SU(4) electrons at fillings 1/3, 2/3 and 5/2 of the lowest Landau level, above a metal gate

Electrons with four degenerate flavours on the infinite plane are confined to the lowest Landau level, with ν particles per flux quantum. Lengths are in magnetic lengths ℓ, and energies in e²/ℓ. A metal plane at distance 3 gives each charge an opposite image. The pair potential is v(r) = 1/r − 1/√(r² + 36), with transform v̂(k) = 2π(1 − exp(−6k))/k. We bound ε, the least interaction energy per particle less the uniform mean field, over all flavour states, in this projected model.

Bounds are rounded outwards: lower ones and their terms down, and upper ones (the trial states' energies) up. Gaps and percentages come from the printed numbers.

The guiding centres Rⱼ have a structure factor s = ⟨|Σⱼ exp(ik·Rⱼ)|²⟩/N ≥ 0, averaged over angles and without the mean density's peak. Write x = k² and [f] = ∫s f exp(−x/2) dx. A particle has on average aₘ = 2ν − 2(−1)ᵐ + [Lₘ] ≥ 0 partners of relative angular momentum m, with Laguerre's Lₘ(x). Swapping a pair's flavours gives −(−1)ᵐ, so the SU(4) generators' structure factor, also nonnegative, has moments [Lₘ]′ = 15/2 − (5/4)aₘ for even m and −15/2 + (3/4)aₘ for odd m. Pairs of holes can't be negative in number either, so aₘ ≥ 20 − 40/ν for odd m and 12 − 24/ν for even m. With U = v̂/(4π), ε = ε₀ + [U]/2, where ε₀ = −½∫U exp(−x/2) dx = −0.54547, rounded down. Since s ≥ 0, any W ≤ U has [W] ≤ [U], and any Y ≥ 0 has [Y] ≥ 0. A certificate is a W whose moment the constraints bound from below. Interval arithmetic proves each inequality for all x > 0.

ν = 1/3.
W = 0.38L₀ + 0.05L₁ = 0.43 − 0.05x ≤ U

x | 0.5 | 1 | 2 | 3 | 4 | 7 | 10 | 15
U | 0.6969 | 0.4988 | 0.3535 | 0.2887 | 0.2500 | 0.1890 | 0.1581 | 0.1291
W | 0.4050 | 0.3800 | 0.3300 | 0.2800 | 0.2300 | 0.0800 | −0.0700 | −0.3200

So [W] = 0.66 − 0.86ν + 0.38a₀ + 0.05a₁, and ε ≥ −0.54547 + 0.18666 = −0.35881.

ν = 2/3.
W = 0.289L₀ + 0.017L₁ = 0.306 − 0.017x ≤ U

x | 0.5 | 1 | 2 | 4 | 6 | 10 | 15
U | 0.6969 | 0.4988 | 0.3535 | 0.2500 | 0.2041 | 0.1581 | 0.1291
W | 0.2975 | 0.2890 | 0.2720 | 0.2380 | 0.2040 | 0.1360 | 0.0510

So [W] = 0.544 − 0.612ν + 0.289a₀ + 0.017a₁, and ε ≥ −0.5455 + 0.0680 = −0.4775.

ν = 5/2. No short certificate was found that gains much.

Upper bounds come from Hartree–Fock states with full flavours and one partly filled. Uniform occupation f of a flavour gives its particles fε₀.

State | ν = 1/3 | ν = 2/3 | ν = 5/2
uniform occupation | −0.1818 | −0.363 | −0.4909
stripes | −0.2854 (period 4.3) | −0.415 (period 4.3) | −0.5075 (period 4)
triangular Wigner crystal | −0.3091 | −0.427 (of holes) | −0.5092
triangular crystal of 2-particle bubbles | −0.2731 | −0.409 (of holes) | −0.5076

Optimized lower bounds follow, first from the pair constraints up to a given m, and last with one group of them left out.

Constraints | ν = 1/3 | ν = 2/3 | ν = 5/2 | Time
s ≥ 0 alone | −0.5455 | −0.546 | −0.5455 | –
m ≤ 1 | −0.3531 | −0.478 | −0.5455 | 0.04 s
m ≤ 3 | −0.3430 | −0.478 | −0.5455 | 0.04 s
m ≤ 5 | −0.3430 | −0.477 | −0.5455 | 0.06 s
m ≤ 7 | −0.3430 | −0.477 | −0.5455 | 0.07 s
m ≤ 11 | −0.3427 | −0.477 | −0.5455 | 0.1 s
m ≤ 15 | −0.3427 | −0.477 | −0.5455 | 0.1 s
m ≤ 19 | −0.3427 | −0.477 | −0.5455 | 0.2 s
m ≤ 19 without aₘ ≥ 0 | −0.5455 | −0.546 | −0.5455 | –
m ≤ 19 without the flavour channel | −0.3427 | −0.477 | −0.5455 | –
m ≤ 19 without hole pairs | – | – | −0.5455 | –

With gaps relative to the best trial energy:
At ν = 1/3, −0.3427 ≤ ε ≤ −0.3091 (11%); at maximal polarization, the pair constraints of the one partly filled flavour give ε ≥ −0.3416.
At ν = 2/3, −0.477 ≤ ε ≤ −0.427 (12%); at maximal polarization, the pair constraints of the one partly filled flavour give ε ≥ −0.444.
At ν = 5/2, −0.5455 ≤ ε ≤ −0.5092 (7.1%); at maximal polarization, the pair constraints of the one partly filled flavour give ε ≥ −0.5197.

The first amplitudes at the relaxations' optima are uncertified, and 0 means under 0.0005. They're left out for ν = 5/2.

m | 0 | 1 | 2 | 3 | 4 | 5 | 6 | 7
pseudopotential Vₘ | 0.728 | 0.292 | 0.187 | 0.137 | 0.107 | 0.0878 | 0.0737 | 0.0632
ν = 1/3: aₘ with pair constraints | 0 | 0 | 0 | 0 | 0.49 | 5.36 | 0.12 | 0
in the best trial state | 0 | 0.28 | 0 | 1.40 | 0 | 2.08 | 0 | 1.52
ν = 2/3: aₘ with pair constraints | 0 | 0 | 4.56 | 1.26 | 0 | 0 | 0 | 1.56
in the best trial state | 0 | 2.14 | 0 | 2.70 | 0 | 3.04 | 0 | 2.76